Frustrating spins 1/2 on a 7-site fragment of the face-centred cubic lattice

All 7 sites have spin s = 1/2. H = Σ J Sᵢ·Sⱼ over 12 bonds:
J = 4 on 1–3, 3–4, 5–7, 6–7
J = −1 on 1–2, 1–4, 2–4, 2–5, 2–6
J = x on 1–5, 4–5, 5–6
As x rises from 0, bound the first point x* at which the ground state's total spin changes.

Bounds are rounded outwards (lower ones down, upper ones up), and the intercepts and slopes of the states' lines are rounded up. Percentages come from the printed bounds.

Write H = A + xB. For x ≤ 0, Lieb–Mattis applies to the sublattices {1,2,4,5,6} and {3,7}, of spins 5×1/2 = 5/2 and 2×1/2 = 1, so S = 3/2. Let E be the lowest energy with S = 3/2, and F that of the other 3 sectors. Certified diagonalization (<0.1 s) gives, at x = 0:
S | multiplets | energy ≥ | slope ⟨B⟩ ≤
1/2 | 14 | −8.301 | −0.413
3/2 | 14 | −8.975 | 0.501
5/2 | 6 | −3.131 | 0.751
7/2 | 1 | 2.749 | 0.751

Split B into solvable pieces, with S(…) summing spins:
  S₅·S(1,4,6) ≥ −(1/2)×(3/2 + 1) = −1.25
So B ≥ −1.25. By Weyl, F ≥ −8.301 − 1.25x while E's state at x = 0 gives E ≤ −8.974 + 0.501x, so x* ≥ 0.673/1.751 ≥ 0.384.

E and F are concave, so they lie above their chords and below their states' lines ⟨A⟩ + x⟨B⟩. The spin holds while one of E's lines is under F's chords, and has changed once one of F's lines is under E's chords. A coarse scan first finds the spin changed at x = 1, so start there.
x = 1: E ≥ −8.532 with line −8.902 + 0.372x, and F ≥ −8.811 (S = 1/2) with line −8.204 − 0.605x.
  −8.902 + 0.372x minus F's chord is −0.601 at 0 and 0.281 at 1, so x* ≥ 1×0.601/0.882 ≥ 0.681.
  −8.204 − 0.605x minus E's chord is 0.771 at 0 and −0.277 at 1, so x* ≤ 1×0.771/1.048 ≤ 0.736.
x = 0.7: E ≥ −8.651 with line −8.944 + 0.421x, and F ≥ −8.637 (S = 1/2) with line −8.253 − 0.547x.
  [0, 0.7] is safe: at worst, at 0.7, −8.649 < −8.637.
  −8.944 + 0.421x minus F's chord is −0.0123 at 0.7 and 0.288 at 1, so x* ≥ 0.7 + 0.3×0.0123/0.3003 ≥ 0.7122.
  −8.253 − 0.547x minus E's chord is 0.0151 at 0.7 and −0.268 at 1, so x* ≤ 0.7 + 0.3×0.0151/0.2831 ≤ 0.7161.
x = 0.718: E ≥ −8.6428 with line −8.9424 + 0.4175x, and F ≥ −8.6469 (S = 1/2) with line −8.2512 − 0.551x.
  −8.9424 + 0.4175x minus F's chord is −0.01315 at 0.7 and 0.004265 at 0.718, so x* ≥ 0.7 + 0.018×0.01315/0.017415 ≥ 0.7135.
  −8.2512 − 0.551x minus E's chord is 0.0141 at 0.7 and −0.004018 at 0.718, so x* ≤ 0.7 + 0.018×0.0141/0.018118 ≤ 0.7141.

So 0.7135 ≤ x* ≤ 0.7141. The width is 0.084% of the lower end, and Weyl's bound reached 54% of that end. To first order in x, S = 1/2 would cross at (−8.301 + 8.975)/(0.501 + 0.413) ≈ 0.737. Classical spins start to cant near 0.446. Further diagonalization finds a ground state with S = 1/2 at x = 0.716, 1, 1.5, 2, 3, 5 and 10.